Rydberg blockade on a 12-site fragment of the simple cubic lattice, at detuning Δ = 3

Among 12 atoms, the blockaded pairs are 1–2, 1–4, 2–3, 2–5, 3–6, 4–5, 4–7, 4–10, 5–6, 5–8, 5–11, 6–9, 6–12, 7–8, 8–9, 10–11, 11–12. No such pair may be doubly excited. In units of half the Rabi frequency, H = −Σ σˣᵢ − Δk on the allowed configurations, where k counts excited atoms and Δ = 3. Bound the lowest energy E₀.

Bounds, including those on Hψ/ψ, ⟨k⟩ and the cliques' levels, are rounded outwards (lower ones down, upper ones up). Widths come from the printed bounds.

Keeping the blockade only inside the cliques {1,2}, {3}, {4,7}, {5,8}, {6,9}, {10,11}, {12} enlarges the space, which can only lower the energy. Each clique is then a superatom whose drive grows as √size, with lowest level −(3 + √(9 + 4×2))/2 > −3.562 and −(3 + √(9 + 4×1))/2 > −3.303, so E₀ ≥ −5×3.562 − 2×3.303 = −24.416.

Off-diagonal elements are ≤ 0, so E₀ ≥ min Hψ/ψ for any ψ > 0 (Barta). The N(k) configurations with k excitations leave at most F(k) atoms free to be excited. Take ψ = 2.03ᵏ. Then Hψ/ψ (last column) is lowest for an excited set that leaves the most free:
k | N | such a set | its free atoms | F | −k/2.03 − 3k − 2.03F ≥
0 | 1 | {} | {1…12} | 12 | −24.36
1 | 12 | {1} | {3,5…12} | 9 | −21.77
2 | 49 | {1,3} | {5,7…12} | 7 | −21.2
3 | 87 | {1,3,7} | {5,9,10,11,12} | 5 | −20.63
4 | 69 | {1,3,7,9} | {5,10,11,12} | 4 | −22.1
5 | 25 | {1,3,5,7,9} | {10,12} | 2 | −21.53
6 | 7 | {1,3,5,7,9,10} | {12} | 1 | −22.99
7 | 1 | {1,3,5,7,9,10,12} | {} | 0 | −24.45
So this ψ gives E₀ ≥ −24.45. From above, ψ = 3.9ᵏ weights the rows by N×15.21ᵏ, mostly k = 4 (1.2%), k = 5 (6.8%), k = 6 (29.0%) and k = 7 (62.9%). The unrounded weights give ⟨k⟩ ≥ 6.533218, so E₀ ≤ −(3 + 2/3.9)⟨k⟩ ≤ −22.95.

Now let ψ be any function of k. Barta gives E₀ ≥ −23.18 if every ratio r(k) = ψ(k+1)/ψ(k) has F(k)r(k) ≤ 23.18 − 3k − k/r(k−1). Rounding each down:
  r(0) = 23.18/12 → 1.931
  r(1) = (23.18 − 3 − 1/1.931)/9 → 2.184
  r(2) = (23.18 − 6 − 2/2.184)/7 → 2.323
  r(3) = (23.18 − 9 − 3/2.323)/5 → 2.577
  r(4) = (23.18 − 12 − 4/2.577)/4 → 2.406
  r(5) = (23.18 − 15 − 5/2.406)/2 → 3.05
  r(6) = (23.18 − 18 − 6/3.05)/1 → 3.212
and finally 23.18 − 21 − 7/3.212 ≈ 0.00067 ≥ 0. This is a tridiagonal eigenproblem with squared off-diagonals (k+1)F(k) = 12, 18, 21, 20, 20, 12, 7. Rayleigh's upper bound replaces F(k) by its mean (k+1)N(k+1)/N(k), giving 12, 2²×49/12 ≈ 16.3, 3²×87/49 ≈ 16.0, 4²×69/87 ≈ 12.7, 5²×25/69 ≈ 9.06, 6²×7/25 ≈ 10.1, 7²×1/7 ≈ 7.00.

Or each excited atom brings its own factor:
atoms | neighbours | factor | true occupation ≈
1, 3, 7, 9, 10, 12 | 1: {2,4} | 2.92 | 0.92
2, 8, 11 | 2: {1,3,5} | 0.6 | <0.0001
4, 6 | 4: {1,5,7,10} | 0.6 | <0.0001
5 | 5: {2,4,6,8,11} | 2.92 | 0.92
Of the 251 configurations, none is worse than the first of these three:
  none excited, all free: −7×2.92 − 5×0.6 ≥ −23.440
  {1,3,5,7,9,10,12} excited, none free: −21 − 7/2.92 ≥ −23.398
  {2,4,6,8,11} excited, none free: −15 − 5/0.6 ≥ −23.334
So E₀ ≥ −23.440, against −24.45 with one factor.

Barta's and Rayleigh's bounds, each optimized separately, with parameters counted after symmetry and widths relative to the 2.1197 that driving provably gains below −21:
  ψ(k), from the two tridiagonal eigenvalues (7 parameters): [−23.1791, −22.9734], 9.7%
  a factor per excited atom (4 parameters): [−23.3993, −23.1196], 13%
  × a function of k (10 parameters): [−23.1288, −23.1196], 0.43%
  × a factor per free atom (14 parameters): [−23.12005, −23.11970], 0.017%
  × second-neighbour pair factors (19 parameters): [−23.119742, −23.119700], 0.0020%
  eigenvector (all 251 configurations): [−23.119701, −23.119700]

Eigenvectors also give E₀ ≥ −21.5268 at Δ = 2.75 and −24.7315 at 3.25. By concavity in Δ, the ground state's ⟨k⟩ lies between 4(23.1197 − 21.5268) = 6.3716 and 4(24.7315 − 23.1197) = 6.4472. So a measurement finds the one maximum independent set with probability ≥ ⟨k⟩ − 6 ≥ 0.3716 (numerically 0.54).